Order of two Bloch levels at Γ in a face-centred cubic lattice with space group Fm3̄m

A particle in the infinite continuum has H = −∇² + V, with

V = C₁ − 0.5 C₂ − 1.5 C₃
C₁ = cos 2x + cos 2y + cos 2z
C₂ = cos(2x + 2y) + cos(2x − 2y) + cyclic
C₃ = cos 3x cos y cos z + cyclic

Lengths are in units of a/2π and energies of (2πħ/a)²/2m, for a cube of side a. Reciprocal vectors G = (h, j, l) have integer entries that are all even or all odd, and |G|² = h² + j² + l².

At Bloch vector k = (0, 0, 0), sector A is even under (x, y, z) → (−z, y, −x) and (−x, y, z), and odd under (x, −y, z). Sector B is even under (−y, −x, z) and (−z, y, −x), and odd under (x, −y, z). Bound their lowest levels, E_A and E_B, and Δ = E_B − E_A. “+ cyclic” adds the two images, under x → y → z → x, of all the terms before it in its sum.

Bounds are rounded outwards (lower ones down, upper ones up), and each term in a sum's upper bound is rounded up. Percentages and bounds on Δ come from the printed numbers.

Term by term V ≥ −(1×3 + 0.5×6 + 1.5×3) = −10.5, and subdividing the cell proves V ≥ v = −6.01.

Sector A has symmetrized waves of kinetic energy 3, 4, 8, …, of which twelve are needed.

function | kinetic energy t | mean square
f₁ = cos x sin y cos z | 3 | 1/8
f₂ = sin 2y | 4 | 1/2
f₃ = cos 3x sin y cos z + cos x sin y cos 3z | 11 | 1/4
f₄ = cos x sin 3y cos z | 11 | 1/8
f₅ = cos 2x sin 2y cos 2z | 12 | 1/8
f₆ = sin 4y | 16 | 1/2
f₇ = cos 3x sin 3y cos z + cos x sin 3y cos 3z | 19 | 1/4
f₈ = cos 3x sin y cos 3z | 19 | 1/8
f₉ = cos 4x sin 2y + sin 2y cos 4z | 20 | 1/2
f₁₀ = cos 2x sin 4y + sin 4y cos 2z | 20 | 1/2
f₁₁ = cos 4x sin 2y cos 2z + cos 2x sin 2y cos 4z | 24 | 1/4
f₁₂ = cos 2x sin 4y cos 2z | 24 | 1/8

C₁f₁ = (1/2) f₁ + (1/2) f₃ + (1/2) f₄
C₂f₁ = −(1/2) f₁ + f₄ + (1/2) f₇ + (1/2) f₈
C₃f₁ = −(1/8) f₂ + (1/8) f₅ + (1/8) f₆ + (1/8) f₉ + (1/8) f₁₀ + (1/8) f₁₁ + (1/8) f₁₂
Vf₁ = 0.75 f₁ + 0.1875 f₂ + 0.5 f₃ − 0.1875 f₅ − 0.1875 f₆ − 0.25 f₇ − 0.25 f₈ − 0.1875 f₉ − 0.1875 f₁₀ − 0.1875 f₁₁ − 0.1875 f₁₂

So f₁ has energy θ = 3 + 0.75 = 3.75, and squared couplings (after normalization) w₂ = 0.1875²×4 = 0.140625, w₃ = 0.5²×2 = 0.5, w₅ = 0.1875² = 9/256, w₆ = 0.1875²×4 = 0.140625, w₇ = 0.25²×2 = 0.125, w₈ = 0.25² = 0.0625, w₉ = 0.1875²×4 = 0.140625, w₁₀ = 0.1875²×4 = 0.140625, w₁₁ = 0.1875²×2 = 0.0703125 and w₁₂ = 0.1875² = 9/256. W = V − v is nonnegative with mean 6.76 in f₁, so Cauchy–Schwarz gives W ≥ |Wf₁⟩⟨Wf₁|/⟨f₁, Wf₁⟩ (Aronszajn). This rank-one term lifts the lowest level of −∇² + v from −3.01 to at least E, for any E between that and the next level, −2.01, at which Σ w/(t + v − E) ≤ 6.76²/(E + 3.01) − 6.76. At E = −2.02 the left side is 0.140625/0.01 + 0.5/7.01 + (9/256)/8.01 + 0.140625/12.01 + 0.1875/15.01 + 0.28125/16.01 + (27/256)/20.01 ≤ 14.063 + 0.072 + 0.005 + 0.012 + 0.013 + 0.018 + 0.006 = 14.189 and the right is at least 39.399, so E_A ≥ −2.02. V averages 0 in f₂, so f₁ + u f₂ has energy (3.75 + 1.5 u + 16 u²)/(1 + 4 u²), and u = −0.36 gives E_A ≤ 3.48.

Sector B starts at t = 3, 11, 12, …, of which five are needed.

function | t | mean square
g₁ = sin x sin y sin z | 3 | 1/8
g₂ = sin 3x sin y sin z + cyclic | 11 | 3/8
g₃ = sin 2x sin 2y sin 2z | 12 | 1/8
g₄ = sin 3x sin 3y sin z + cyclic | 19 | 3/8
g₅ = sin 4x sin 2y sin 2z + cyclic | 24 | 3/8

C₁g₁ = −(3/2) g₁ + (1/2) g₂
C₂g₁ = (3/2) g₁ − g₂ + (1/2) g₄
C₃g₁ = −(3/8) g₃ + (1/8) g₅
Vg₁ = −2.25 g₁ + g₂ + 0.5625 g₃ − 0.25 g₄ − 0.1875 g₅

Here θ = 3 − 2.25 = 0.75, and w₂ = 1²×3 = 3, w₃ = 0.5625² = 81/256, w₄ = 0.25²×3 = 0.1875 and w₅ = 0.1875²×3 = 27/256. Now W has mean 3.76, and E = 0.16 lies between −3.01 and 4.99. The sum is 3/4.83 + (81/256)/5.83 + 0.1875/12.83 + (27/256)/17.83 ≤ 0.622 + 0.055 + 0.015 + 0.006 = 0.698, against 3.76²/3.17 − 3.76 ≥ 0.699, so E_B ≥ 0.16. V averages −1.75 in g₂, so g₁ + u g₂ has energy (0.75 + 6 u + 27.75 u²)/(1 + 3 u²), and u = −0.11 gives E_B ≤ 0.42.

So far −3.32 ≤ Δ ≤ 2.44, which leaves the order open. Now let P project on a sector's n functions of least kinetic energy, listed above or not. Ritz's upper bound ignores the rest. Schur's lower bound keeps the couplings to them, but lowers V to −6.01 among them. Aronszajn's lowers W = V + 6.01 ≥ 0 to WP(PWP)⁻¹PW, and also bounds the second level, which Temple's inequality needs.

sector | n | Ritz (upper) | Schur | Aronszajn | Temple | (upper − best lower)/splitting | time
A | 1 | 3.75 | −2.04 | −2.02 | no bound | 203% | 3 ms
A | 3 | 3.38 | 2.88 | 2.92 | −0.67 | 16% | 3 ms
A | 7 | 3.228 | 3.190 | 3.191 | 2.609 | 1.3% | 4 ms
A | 16 | 3.20274 | 3.20188 | 3.20190 | 3.17257 | 0.030% | 5 ms
A | 36 | 3.2020334 | 3.2020257 | 3.2020258 | 3.2015430 | 0.00027% | 8 ms
B | 1 | 0.75 | 0.06 | 0.16 | 0.03 | 21% | 4 ms
B | 3 | 0.395 | 0.343 | 0.347 | 0.313 | 1.7% | 4 ms
B | 7 | 0.3579 | 0.3567 | 0.3567 | 0.3541 | 0.042% | 5 ms
B | 17 | 0.35689055 | 0.35689004 | 0.35689005 | 0.35688683 | 1.8×10⁻⁵% | 5 ms

Hence −2.84514335 ≤ Δ ≤ −2.84513525, and B is lower. Among all the levels at this k (uncertified), E_A is shared by bands 7 to 9 and E_B is band 2.

First-order perturbation theory gives Δ = −3. Second order gives 3.75 − 0.140625/1 − 0.5/8 − (9/256)/9 − 0.140625/13 − 0.1875/16 − 0.28125/17 − (27/256)/21 ≈ 3.499 for A, which is provably too high, by about 10% of |Δ|. For B it gives 0.75 − 3/8 − (81/256)/9 − 0.1875/16 − (27/256)/21 ≈ 0.323, which is provably too low, by about 1.2% of |Δ|.

Against E_B ≈ 0.356890, at n = 7 the Ritz value, 0.357811, is 0.000921 too high and the Schur bound, 0.356737, is 0.000153 too low. The omitted part of the state has mean kinetic energy 36 and mean potential −1.2 (uncertified), where the bound assumes −6.01. Giving every omitted function the least of their kinetic energies, 35, makes the Schur bound 0.356702, which multiplies its error by 1.2. Using the floor −10.5 instead makes the Schur bound 0.356542, which multiplies its error by 2.3.